When do the charges 9 and −10 bind the state (0,2,0)?

An electron in ℝ³ has H = −½Δ − 9/r_A + 10/r_B in atomic units, with A and B fixed R apart. In ξ = (r_A+r_B)/R and η = (r_B−r_A)/R, that state has axial angular momentum m = 0, no node in ξ and 2 nodes in η. We enclose the critical distance R* beyond which its energy E is negative.

Bounds are rounded outwards (lower ones down, upper ones up). Gaps and percentages come from the printed bounds, and the last table's shares are rounded down.

Far apart it is A's n = 3 parabolic state with n₁ = 0 and n₂ = 2, and E ≈ −9/2 + 10/R + 10/R², whose first two terms cancel at R = 20/9. By scaling, a level once bound stays so as R grows. At zero energy, 2r_Ar_B·H splits into X = −∂(ξ²−1)∂ + Rξ and Y = −∂(1−η²)∂ − 19Rη. The state is bound exactly when X's lowest eigenvalue α and Y's third β have α + β < 0.
Put κ² = 2R and x = κ(ξ−1). Expand in Laguerre functions, f = e^(−x/2) Σ cₖLₖ(x). X is the diagonal κ(2k+1) + κ²/2 + ¼, plus D†D with D = x d/dx + ½. D†D is a sum of squares, Σ ¼[k·cₖ₋₁ − (k+1)cₖ₊₁]². On series Σ (2l+1)uₗPₗ(η) of Legendre polynomials, Y has the form Σ [(2l+1)(l²+l−19R)uₗ² + 19R(l+1)(uₗ−uₗ₊₁)²]. Dropping squares lowers every eigenvalue, setting coefficients to zero raises it, and the negative pivots of Gaussian elimination count a form's negative eigenvalues. Forms are shown rounded, but their pivots come from the exact ones.

Take κ = 2.3, so R = 2.645, and drop the squares that reach k ≥ 2 or l ≥ 10. X − 5 leaves a tail ≥ 9.39 and
0.195c₀² + 4.795c₁² + 0.25c₁²,
with the pivots 0.195 (c₀), 5.05 (c₁), so α ≥ 5. Y + 5 leaves a tail ≥ 64.7 and this matrix:
l | diagonal | to l+1 | pivot
0 | 5 | −50.26 | 5.00
1 | 21 | −100.5 | −484
2 | 55 | −150.8 | 75.9
3 | 119 | −201.0 | −181
4 | 225 | −251.3 | 449
5 | 385 | −301.5 | 244
6 | 611 | −351.8 | 239
7 | 915 | −402.0 | 397
8 | 1309 | −452.3 | 902
9 | 1302 | – | 1076
With 2 negative pivots, β ≥ −5, so R* ≥ 2.645.

Take κ = 2.4, so R = 2.88, and zero the coefficients with k ≥ 2 or l ≥ 10. X − 6 leaves the form
−0.47c₀² + 4.33c₁² + 0.25c₁² + 0.25c₀² + 0.25(2c₁)²,
with the pivots −0.220 (c₀), 5.58 (c₁), so α < 6. Y + 6 leaves this matrix:
l | diagonal | to l+1 | pivot
0 | 6 | −54.72 | 6.00
1 | 24 | −109.4 | −475
2 | 60 | −164.2 | 85.2
3 | 126 | −218.9 | −190
4 | 234 | −273.6 | 486
5 | 396 | −328.3 | 242
6 | 624 | −383.0 | 178
7 | 930 | −437.8 | 108
8 | 1326 | −492.5 | −454
9 | 1824 | – | 2358
With 3 negative pivots, β < −6, so R* < 2.88.

With R tuned, longer cuts close in on R*:
Laguerre terms | Legendre terms | R* ≥ | R* < | gap/R* | time
2 | 4 | 1.21 | none | – | 10 ms
2 | 6 | 2.39 | 4.81 | 85% | 8 ms
2 | 8 | 2.66 | 2.89 | 8.1% | 10 ms
2 | 10 | 2.801 | 2.835 | 1.2% | 6 ms
3 | 10 | 2.8283 | 2.8318 | 0.12% | 20 ms
3 | 12 | 2.83073 | 2.83126 | 0.019% | 10 ms
4 | 12 | 2.83073 | 2.83126 | 0.019% | 10 ms
6 | 12 | 2.831175 | 2.831199 | 0.00085% | 20 ms
9 | 14 | 2.83119490 | 2.83119497 | 2.5×10⁻⁶% | 30 ms
The estimate 20/9 was 22% too small.

Past 2.83, separation at E < 0 encloses the energy:
R | E | share of −9/2, at least | large-R series
3.1 | [−0.337, −0.336] | 7.4% | −0.234
3.7 | [−1.06, −1.05] | 23% | −1.07
4.5 | [−1.75, −1.74] | 38% | −1.78
5.7 | [−2.41, −2.40] | 53% | −2.44
8.5 | [−3.18, −3.17] | 70% | −3.19
14 | [−3.74, −3.73] | 82% | −3.73